Ground-state energy in 24 dimensions of matter with the Riesz repulsion 1/r²⁸

Identical classical particles lie in 24 dimensions at mean density 1, with the pair energy v(r) = 1/r²⁸. Bound e₀, the infimum of the energy per particle e over all periodic configurations, with any cell and any number of particles in it.

Bounds are rounded outwards (lower ones down, upper ones up). Gaps come from the printed bounds, and shares of the slack are rounded so that they add up.

The potential is a mixture of Gaussians, v = ∫ exp(−τr²) dμ with dμ = τ¹³ dτ/Γ(14). Each is positive and has a positive transform, so it contributes at least the larger of 0 and [(π/τ)¹² − 1]/2. So split v at τ = π into the narrow part s = Γ(14, πr²)/(Γ(14) r²⁸) and the wide part w, with ŵ(k) = ∫₀^π (π/τ)¹² exp(−π²k²/τ) dμ. Poisson summation gives
e = b + ½ Σ n s(r) + ½ Σ m ŵ(k),
where n is the mean number of partners at distance r, m ≥ 0 is the Bragg intensity at |k| > 0 (1 for each reciprocal vector of a lattice), and transforms use exp(−2πik·x). Both sums are nonnegative, as in Onsager's argument, so e₀ ≥ b = [ŵ(0) − w(0)]/2 ≈ (0.000732467 − 0.000104638)/2, which rounds down to 0.000313914.

Crystals, with both sums taken over all shells and their tails bounded:
crystal | first two r (n) | ½ Σ n s | first two k (m) | ½ Σ m ŵ | e, at most
Leech | 2 (196560), 2.449 (1.68×10⁷) | 0.00023865 | 2 (196560), 2.449 (1.68×10⁷) | 0.00003643 | 0.00058900
D₂₄⁺ | 1.414 (1104), 2 (170064) | 0.03371888 | 1.414 (1104), 2 (170064) | 0.00019987 | 0.03423267
D₂₄ | 1.374 (1104), 1.943 (170064) | 0.075901135 | 1.029 (48), 1.456 (1104) | 0.000383910 | 0.07659896
D₂₄* | 1.029 (48), 1.456 (1104) | 10.70629298 | 1.374 (1104), 1.943 (170064) | 0.00031469 | 10.70692159
ℤ²⁴ | 1 (48), 1.414 (1104) | 24.03513875 | 1 (48), 1.414 (1104) | 0.00055018 | 24.03600285

The sums can't both be small. For any radial Schwartz function g, Σ n g(r) − Σ m ĝ(k) = ĝ(0) − g(0), so g ≤ s and ĝ ≥ −ŵ give Cohn and Kumar's bound e₀ ≥ b + [ĝ(0) − g(0)]/2. One shell, the same in r and k, satisfies this identity for every cubic in x = πr² times e⁻ˣ if x² − 21x + 91 = 0 and n = m = eˣ/((1/6)x − 1). The larger root is x = 14.89, so r = 2.1769 and n = 1972000. A cubic can thus gain at most (1972000/2)(1.299×10⁻¹⁰ + 2.828×10⁻¹¹), which rounds up to 0.000156. With x = πr² and y = πk², the transform takes x, x², x³ times e⁻ˣ to 12 − y, 156 − 26y + y², 2184 − 546y + 42y² − y³ times e⁻ʸ. So
g = (5.89×10⁻⁵ + (4.26×10⁻⁶)x + (9.21×10⁻⁶)x² − (5.42×10⁻⁷)x³) e⁻ˣ has
ĝ = (0.000363052 + (5.2212×10⁻⁵)y − (1.3554×10⁻⁵)y² + (5.42×10⁻⁷)y³) e⁻ʸ.
Interval arithmetic proves both inequalities for this pair, which gains 0.000152076: e₀ ≥ 0.00046.

Optimized polynomials, verified in the same way. Gaps are relative to the upper bound. The shells (uncertified) are the first with a weight over 0.001 in the relaxed optimum, the cheapest n, m ≥ 0 that obey Poisson's formula to that degree. No configuration need have them.
degree | r (n) | k (m) | lower bound | gap | seconds
3 | 2.177 (1.97×10⁶) | 2.177 (1.97×10⁶) | 0.000469 | 20% | 0.06
7 | 2.073 (5.25×10⁵), 2.66 (1.70×10⁸) | 2.073 (5.25×10⁵), 2.66 (1.70×10⁸) | 0.0005351 | 9.2% | 0.09
11 | 2.032 (3.07×10⁵), 2.543 (4.85×10⁷) | 2.033 (3.07×10⁵), 2.543 (4.85×10⁷) | 0.0005643 | 4.2% | 0.1
19 | 2.007 (216714), 2.471 (2.15×10⁷) | 2.007 (216714), 2.471 (2.15×10⁷) | 0.00058328 | 0.97% | 0.2
Degree 31 gave no better verified bound. So 0.00058328 ≤ e₀ ≤ 0.00058900. Cohn, Kumar, Miller, Radchenko and Viazovska proved the Leech lattice optimal for every Gaussian, so it is the true ground state here.

On the Leech crystal, the slack n (s − g)/2 or m (ŵ + ĝ)/2 of the last g is shared as 2.7% at r = 2, 5.1% at r = 2.449, 10.3% at r = 2.828, 1.2% at k = 2, 3.8% at k = 2.449, 8.8% at k = 2.828 and 68.1% farther out.

With the g of degree 19, Σ n (s − g) is at most twice the gap of 5.72×10⁻⁶ in any configuration at least as good as the best crystal here. For r ≤ 1.6, s − g ≥ 1.5×10⁻⁶, so a particle averages at most 7.7 partners there, where an ideal gas has 153. For r ≤ 1.8, s − g ≥ 2.3×10⁻⁸, so a particle averages at most 498 partners there, where an ideal gas has 2600.